A characteristic polynomial for hard-core bosons on the complete bipartite graph of 2 + 4 sites

The bonds ⟨ij⟩ are 1–3, 1–4, 1–5, 1–6, 2–3, 2–4, 2–5, 2–6. N bosons, at most one to a site, have H = Σ [V nᵢnⱼ − t(bᵢ†bⱼ + bⱼ†bᵢ)]. Enclose the lowest eigenvalue E₀ for
  (a) N = 4; t = 2; V = 1
  (b) N = 4; t = 1; V = −4
  (c) N = 4; t = 1; V = 3
  (d) N = 4; t = 1; V = 8

Bounds are rounded outwards (lower ones down, upper ones up). Percentages come from the rounded numbers as printed.

(a) No off-diagonal element is positive, so by Perron–Frobenius some ground state is nonnegative and has every symmetry. Up to the site permutations (3 4 5 6), (1 2) and (3 4), the amplitudes (with their weights) are ψ₁ on 111100 (6), ψ₂ on 101110 (8), ψ₃ on 001111 (1). The weight w counts the configurations that share an amplitude. H is symmetric for the squared norm Σ wψ², and ⟨H⟩ = Σ wψ(Hψ)/Σ wψ². On the amplitudes, H acts as
  (Hψ)₁ = 4ψ₁ − 8ψ₂
  (Hψ)₂ = −6ψ₁ + 3ψ₂ − 2ψ₃
  (Hψ)₃ = −16ψ₂
The sums of the principal minors, size by size, are 4 + 3 = 7; −36 − 32 = −68; −128. So q(x) = det(x − H) = x³ − 7x² − 68x + 128.

Expand about a whole number just below the spectrum: q(−7 + u) = u³ − 28u² + 177u − 82. The roots u are real because H is Hermitian, and positive because the signs alternate. With cₖ the coefficient of uᵏ, Σ 1/u = −c₁/c₀ and Σ 1/u² = (c₁² − 2c₀c₂)/c₀², and each sum exceeds the term of the lowest root. Σ 1/u = 177/82 gives E₀ ≥ −6.5368 (Newton's step), and Σ 1/u² = (177² − 2·82·28)/82² gives E₀ ≥ −7 + 82/√26737 ≥ −6.4986. The quotient of the sums is a weighted mean of the roots, so E₀ ≤ −7 + 177·82/26737 ≤ −6.4571. The trial state ψ = (3, 4, 10) has Hψ = (−20, −26, −64) and ⟨H⟩ = (−360 − 832 − 640)/(54 + 128 + 100) = −916/141 ≤ −6.4964.

Hence −6.4986 ≤ E₀ ≤ −6.4964, a gap of 0.034% of the trial energy's depth below the best unsymmetrized configuration (at 0). Numerically (uncertified) E₀ ≈ −6.49749, so the lower bound has 50% of the slack.

(b) Now
  (Hψ)₁ = −16ψ₁ − 4ψ₂
  (Hψ)₂ = −3ψ₁ − 12ψ₂ − ψ₃
  (Hψ)₃ = −8ψ₂
The minors add to −16 − 12 = −28; 180 − 8 = 172; 128. So q(x) = x³ + 28x² + 172x − 128.

Now q(−19 + u) = u³ − 29u² + 191u − 147. Σ 1/u = 191/147 gives E₀ ≥ −18.2304, and Σ 1/u² = (191² − 2·147·29)/147² gives E₀ ≥ −19 + 147/√27955 ≥ −18.1209. Their quotient gives E₀ ≤ −19 + 191·147/27955 ≤ −17.9956. The trial state ψ = (9, 5, 2) has Hψ = (−164, −89, −40) and ⟨H⟩ = (−8856 − 3560 − 80)/(486 + 200 + 4) = −6248/345 ≤ −18.1101.

Hence −18.1209 ≤ E₀ ≤ −18.1101, a gap of 0.51% of the trial energy's depth below the best unsymmetrized configuration (at −16). Numerically E₀ ≈ −18.1151, so the lower bound has 54% of the slack.

(c) Now
  (Hψ)₁ = 12ψ₁ − 4ψ₂
  (Hψ)₂ = −3ψ₁ + 9ψ₂ − ψ₃
  (Hψ)₃ = −8ψ₂
The minors add to 12 + 9 = 21; 96 − 8 = 88; −96. So q(x) = x³ − 21x² + 88x + 96.

Now q(−1 + u) = u³ − 24u² + 133u − 14. Σ 1/u = 19/2 gives E₀ ≥ −0.8948, and Σ 1/u² = (133² − 2·14·24)/14² gives E₀ ≥ −1 + 14/√17017 ≥ −0.8927. Their quotient gives E₀ ≤ −1 + 133·14/17017 ≤ −0.8905. The trial state ψ = (0, 1, 10) has Hψ = (−4, −1, −8) and ⟨H⟩ = (−8 − 80)/(8 + 100) = −22/27 ≤ −0.8148.

Hence −0.8927 ≤ E₀ ≤ −0.8905, a gap of 0.25% of the upper bound's depth below the best unsymmetrized configuration (at 0). Numerically E₀ ≈ −0.89267, so the upper bound has 99% of the slack.

(d) Now
  (Hψ)₁ = 32ψ₁ − 4ψ₂
  (Hψ)₂ = −3ψ₁ + 24ψ₂ − ψ₃
  (Hψ)₃ = −8ψ₂
The minors add to 32 + 24 = 56; 756 − 8 = 748; −256. So q(x) = x³ − 56x² + 748x + 256.

Now q(−1 + u) = u³ − 59u² + 863u − 549. Σ 1/u = 863/549 gives E₀ ≥ −0.3639, and Σ 1/u² = (863² − 2·549·59)/549² gives E₀ ≥ −1 + 549/√679987 ≥ −0.3343. Their quotient gives E₀ ≤ −1 + 863·549/679987 ≤ −0.3032. The trial state ψ = (0, 0, 1) has Hψ = (0, −1, 0) and ⟨H⟩ = 0/1 = 0.

Hence −0.3343 ≤ E₀ ≤ −0.3032, a gap of 10% of the upper bound's depth below the best unsymmetrized configuration (at 0). Numerically E₀ ≈ −0.3339, so the upper bound has 99% of the slack.